The first electron miniband of a GaAs/AlGaAs superlattice with three layers in 6 nm

At zero in-plane momentum, an electron's envelope u(z) has H = −(d/dz) p (d/dz) + V, with p = (38.1/m) meV nm² for a relative mass m. These model layers repeat without end:

layer | material | d (nm) | V (meV) | m
1 | Al0.4Ga0.6As | 1 | 330 | 0.1
2 | GaAs | 2.5 | 0 | 0.067
3 | Al0.1Ga0.9As | 2.5 | 85 | 0.075

Enclose miniband 1 for all Bloch vectors, in meV.

All bounds are rounded outwards (lower ones down, upper ones up). Widths, gaps and percentages come from the printed bounds.

A free (Neumann) cut lets u jump, so it can only lower the levels. A hard (Dirichlet) one forces u = 0, and can only raise them. Neither leaves any dependence on the Bloch vector. Cutting all three interfaces leaves boxes with levels V + p(jπ/d)², from j = 0 if free and j = 1 if hard. Here p ≈ 381.0, 568.66, 508.0 and pπ²/d² ≈ 3760, 898.0, 802.2. Rounded outwards, the free levels start 0, 85 and the hard ones 888, 898.

Each level is certified by a count. A layer's solution with end values u and w gives ⟨H − E⟩ = a(u² + w²) − 2buw, where q = √(|E − V|/p), a = pq cot qd and b = pq/sin qd (hyperbolic if E < V). Adding these forms gives an exact Schur complement, a cyclic matrix in which neighbouring interfaces couple by −b (the last by +b if u is antiperiodic). So the levels below E number Σ ⌊qd/π⌋, over layers with E > V, plus that matrix's negative pivots (Wittrick–Williams).

By Floquet theory the bottom of miniband 1 is the first periodic level. At E = 79.5, with p and q unrounded in the later columns:

layer | E − V | q | qd | a | b
1 | −250.5 | 0.8109 | 0.811 | 461.055 | 342.244
2 | 79.5 | 0.3739 | 0.935 | 157.002 | 264.306
3 | −5.5 | 0.1041 | 0.260 | 207.763 | 200.926

From the interface before layer 1, the diagonal is 668.818, 618.057, 364.765 and the corner entry −200.926. These rounded entries have pivots 669, 443, 0.11, of the same signs as the exact ones, so the count is 0 + 0 = 0 and the bottom is above 79.5.

The top of miniband 1 is the first antiperiodic level. At E = 166.4:

layer | E − V | q | qd | a | b
1 | −163.6 | 0.6553 | 0.655 | 434.033 | 355.040
2 | 166.4 | 0.5409 | 1.352 | 68.284 | 315.099
3 | 81.4 | 0.4003 | 1.001 | 130.358 | 241.546

From the interface before layer 1, the diagonal is 564.391, 502.317, 198.642 and the corner entry 241.546. These rounded entries have pivots 564, 279, −0.15, of the same signs as the exact ones, so the count is 0 + 1 = 1 and the top is below 166.4.

Bisecting on the same count gives the levels for each choice of cut:

cut at | bottom ≥ | top ≤ | excess over the last row's width | time
every interface | 0 | 888 | 923% | –
middle of layer 1 only | 77.0 | 172.7 | 10% | 51 ms on average
middle of layer 2 only | 74 | 263 | 118% | –
middle of layer 3 only | 72 | 198 | 45% | –
no cut | 79.52 | 166.36 | – | 33 ms

The free cut in layer 1 loses about 2.5 at the bottom. Adding γu² just after it and subtracting γu² just before it changes nothing in the uncut crystal, but makes the bound 78.89 at γ = 27, 79.52 at γ = 54 and 76.46 at γ = 110 meV nm. These γ are chosen from the uncut crystal's edge state, as about half, once and twice its p(du/dz)/u ≈ 53.9 there.

With no cut, the bottom is also at most 79.53 and the top at least 166.35, so the width lies in [86.82, 86.84]. Miniband 2 starts in [284.76, 284.77], so the gap above lies in [118.40, 118.42].